The scattering length of the finite-range potential 1/√r + 1 in the s wave, bounded by its Born series

In the continuum in three dimensions, H = −∇² + g v(r) (ħ = 1, mass ½), with v(r) = 1/√r + 1 for r < 1 and v = 0 beyond. At zero energy and ℓ = 0 the radial function R approaches 1 − a/r. How tightly do N Born terms confine a at g = −0.65 and g = 25, and what changes with ℓ = 1?

Bounds are rounded outwards (lower ones down, upper ones up), as is the limit on the eigenvalues x, but coefficients in formulas go to the nearest. Percentages, except shares of μ, come from the printed numbers.

Expand R = Σ(−g)ⁿfₙ from the free solution f₀ = 1. Later orders are bounded and solve −fₙ₊₁″ − 2fₙ₊₁′/r = v fₙ with fₙ₊₁′(1) = −fₙ₊₁(1). Then a = m₀g − m₁g² + m₂g³ − …, with mₙ = fₙ₊₁(1).

v f₀ = 1/√r + 1
f₁ = 7/6 − 4r^(3/2)/15 − r²/6
m₀ = 11/15 ≈ 0.7333333
v f₁ = 7/(6√r) + 7/6 − 4r/15 − 13r^(3/2)/30 − r²/6
f₂ = 2789/2520 − 14r^(3/2)/45 − 7r²/36 + r³/45 + 26r^(7/2)/945 + r⁴/120
m₁ = 89/135 ≈ 0.6592593
v f₂ = 2789/(2520√r) + 2789/2520 − 14r/45 − 91r^(3/2)/180 − 7r²/36 + r^(5/2)/45 + 47r³/945 + 271r^(7/2)/7560 + r⁴/120
f₃ = 362543/356400 − 2789r^(3/2)/9450 − 2789r²/15120 + 7r³/270 + 13r^(7/2)/405 + 7r⁴/720 − 4r^(9/2)/4455 − 47r⁵/28350 − 271r^(11/2)/270270 − r⁶/5040
m₂ = 1219532/2027025 ≈ 0.6016364
m₃ ≈ 0.5499656, m₄ ≈ 0.5028347, m₅ ≈ 0.4597546, m₆ ≈ 0.4203667

These are moments of a positive measure μ on the eigenvalues x of the Birman–Schwinger kernel K = √v (−∇²)⁻¹ √v, and a = ∫ g dμ/(1 + gx). Here Tr K = 7/6 ≈ 1.1667, which exceeds each x, so 0 < x < 1/0.85. For g > −0.85, Jensen's inequality for dμ shows that (11g/15)/(1 + 89g/99) is below a for repulsion and above it for attraction. For x dμ it gives a ≤ 11g/15 − (89g²/135)/(1 + 0.912595g). For (1 − 0.85x)dμ, whose mean is (m₁ − 0.85m₂)/(m₀ − 0.85m₁) ≈ 0.854913, it gives a ≥ 0.632814g/(1 + 0.854913g) + 0.100520g/(1 + 20g/17). With m₀m₂ − m₁² = 54541/8292375, m₀m₃ − m₁m₂ ≈ 0.0066738 and m₁m₃ − m₂² ≈ 0.00060359, the two-point Gauss rule sharpens the first formula to (11g/15 + 0.0848356g²)/(1 + 1.01467g + 0.0917691g²). Decimals are shown rounded, while these formulas, the Born sums and the bounds use unrounded ones. The tables use such rules for N moments, fixing nodes at the ends of the range as needed (Radau, Lobatto), and gaps are relative to a as found by direct integration.

At g = −0.65 the sector has no bound state, since 0.65 < 0.85:
N | Born sum | lower | upper | gap
1 | −0.4767 | −2.03 | −0.47 | 134%
2 | −0.7552 | −1.67 | −1.146 | 45%
3 | −0.9204 | −1.204 | −1.1613 | 3.7%
4 | −1.019 | −1.1656 | −1.1624058 | 0.27%
5 | −1.077 | −1.162441 | −1.16241406 | 0.0023%
Direct integration (uncertified) gives −1.16241425, so the four-term sum misses by 12% and the Gauss rule by 0.00073%.

At g = 25 the series diverges, its radius being below m₀/m₁ ≈ 1.112:
N | Born sum | lower | upper | gap
1 | 18.33 | 0.602 | 18.4 | 2070%
2 | −393.7 | 0.780 | 4.79 | 466%
3 | 9007 | 0.789 | 1.032 | 28%
4 | −205800 | 0.8522 | 1.011 | 18%
5 | 4705000 | 0.8527 | 0.8654 | 1.5%
6 | −1.075×10⁸ | 0.85952 | 0.8651 | 0.65%
7 | 2.458×10⁹ | 0.85954 | 0.86009 | 0.064%
Direct integration (uncertified) gives 0.85994, so the upper bound has 95% of the slack at N = 4. The hard sphere's a ≤ 1 beats the upper bound up to N = 4.

With ℓ = 1, R approaches r − a/r², R/r = Σ(−g)ⁿfₙ, f₀ = 1 and −fₙ₊₁″ − 4fₙ₊₁′/r = v fₙ with fₙ₊₁′(1) = −3fₙ₊₁(1):
v f₀ = 1/√r + 1
f₁ = 7/18 − 4r^(3/2)/27 − r²/10
m₀ = 19/135 ≈ 0.1407407
v f₁ = 7/(18√r) + 7/18 − 4r/27 − 67r^(3/2)/270 − r²/10
f₂ = 1399/13608 − 14r^(3/2)/243 − 7r²/180 + 2r³/243 + 134r^(7/2)/12285 + r⁴/280
m₁ = 3208/110565 ≈ 0.02901461
m₂ = 91799/14499810, m₃ ≈ 0.001399187
Now Tr K = 7/18 ≈ 0.38889 and Tr K² = 185/3402 ≈ 0.054380, so 0 < x < 1/4.2. For g > −4.2, 0.0409798g/(1 + 0.128405g) + 0.0997610g/(1 + 5g/21) ≤ a ≤ 19g/135 − (3208g²/110565)/(1 + 0.218202g). At g = −0.65 that is −0.1057801 ≤ a ≤ −0.1057661, around the integrated −0.105770644, a gap of 0.013% instead of 3.7%. The Gauss rule (19g/135 + 0.00883847g²)/(1 + 0.268956g + 0.0104633g²) gives a ≤ −0.105770617. Numerically, the largest x is 1/4.505 instead of 1/1.094, and its share of μ 91% instead of 98%.